Stark shift of piperidine at 50 kV/cm

Treat piperidine (SMILES C1CCNCC1), in one puckered conformation, as a rigid rotor with principal axes a, b and c, ignoring nuclear spin and any torsion or inversion (whose tunnelling can average away a component of a real dipole). Its calculated dipole (B3LYP/def2-SVPD) is 0.23 D along the a axis and 0.78 D along the c axis. With no angular momentum about the field, a state is a function of the field's direction n = (x, y, z) in the frame (a, b, c). In GHz, with its rounded rotational constants, a coupling of 0.5034 per D·kV/cm and L = −i n×∇ on the unit sphere,

H = 4.506 L_x² + 4.426 L_y² + 2.526 L_z² − 5.8x − 19.6z.

Bound its lowest eigenvalue E, and how well 50 kV/cm orients the dipole. All claims are about this model, not about experiment.

Bounds, including derived ones and any figure marked "at least", are rounded outwards (lower ones down, upper ones up), and the field term's minimum is rounded down. Gaps and percentages come from the printed bounds.

The field term alone gives E ≥ −20.4402. To use the kinetic energy, take Barta's bound E ≥ min Hψ/ψ with ψ = exp(k·n). The linear part of this local energy is (6.952k_x − 5.8)x + (8.932k_z − 19.6)z, when k_y = 0, and the rest is −4.506(n×k)_x² − 4.426(n×k)_y² − 2.526(n×k)_z². Cancelling the linear part, with k ≈ (0.834, 0, 2.19), proves E ≥ −24.4, worse than before. The better choice k = (0.4, 0, 1.19) has

Hψ/ψ ≈ −3.0192x − 8.9709z − 6.2677x² + 4.2136xz − 6.7851y² − 0.7082z².

Add 6.979(x² + y² + z² − 1), which is zero, and complete the squares:

0.7113(x + 2.962z − 2.122)² + 0.1939y² + 0.03121(z − 0.4641)² − 10.1894.

Done in exact fractions, this gives E ≥ −10.190.

From above, k = (0.5, 0, 1.4) has |⟨n⟩| = coth 2|k| − 1/(2|k|) = 0.668908, with |k| = 1.48661, and energy (0.668908/1.48661)(3.476·0.5² + 4.466·1.4² − 5.8·0.5 − 19.6·1.4). Hence E ≤ −9.322.

For a convergent ladder, keep the spherical harmonics up to J, and within the rest replace the field term by its minimum, about −20.4402. That lowers H and leaves only shell J + 1 coupled; higher shells lie above 2.526(J + 2)(J + 3) − 20.4402. At J = 0 the coupled levels solve E = −5.8²/[3(−13.49 − E)] − 19.6²/[3(−11.51 − E)], the rest of shell 1 lies at −13.41, and the bound is the least of all these.

J | lower | Ritz (upper) | gap/|E| | time
0 | −20 | 0 | 213% | 5 ms
1 | −10.9 | −8.2 | 29% | 5 ms
2 | −9.415 | −9.322 | 0.99% | 5 ms
3 | −9.3837 | −9.3821 | 0.017% | 5 ms
4 | −9.383336 | −9.383324 | 0.00013% | 7 ms
5 | −9.3833337 | −9.3833335 | 2.1×10⁻⁶% | 8 ms

So the exponentials miss E by 8.6% from below and 0.65% from above, and the ladder passes them at J = 2 and J = 3. Second-order perturbation theory, −(5.8²/6.952 + 19.6²/8.932)/3 = −15.95, is too low by at least 6.5. Harmonic libration about the field, with quanta 13.33 and 13.45, gives half their sum less 20.4402, or −7.05, too high by at least 2.3. Taken alone, the dipole along a gives [−1.4108, −1.4107] and the dipole along c gives [−8.7397, −8.7396]; their sum is too low by at least 0.76.

E is concave in the field, and its slope against the relative field is −√(5.8² + 19.6²)⟨cos⟩, for the angle between dipole and field. At 49.5 and 50.5 kV/cm it is at least −9.24704 and −9.51999, against at most −9.38333 midway. So (−9.24704 + 9.38333)/0.01 ≤ √(5.8² + 19.6²)⟨cos⟩ ≤ (−9.38333 + 9.51999)/0.01, and for piperidine ⟨cos⟩ lies in [0.6667, 0.6686]. The last Ritz state has ⟨n⟩ = (0.217, 0, 0.632), uncertified, for a dipole along (0.284, 0, 0.959). The next eigenvalue of this H, 6.952 above E without a field, lies in [2.748245, 2.748246] by the last row's matrices, which is 12.1315 to 12.1316 above it.

Gaps and ratios use the printed bounds unless stated. Intermediate decimals and uncertified values are each rounded from full precision. The comparisons with E use the table's best bounds, which are tighter than the worked exponentials'.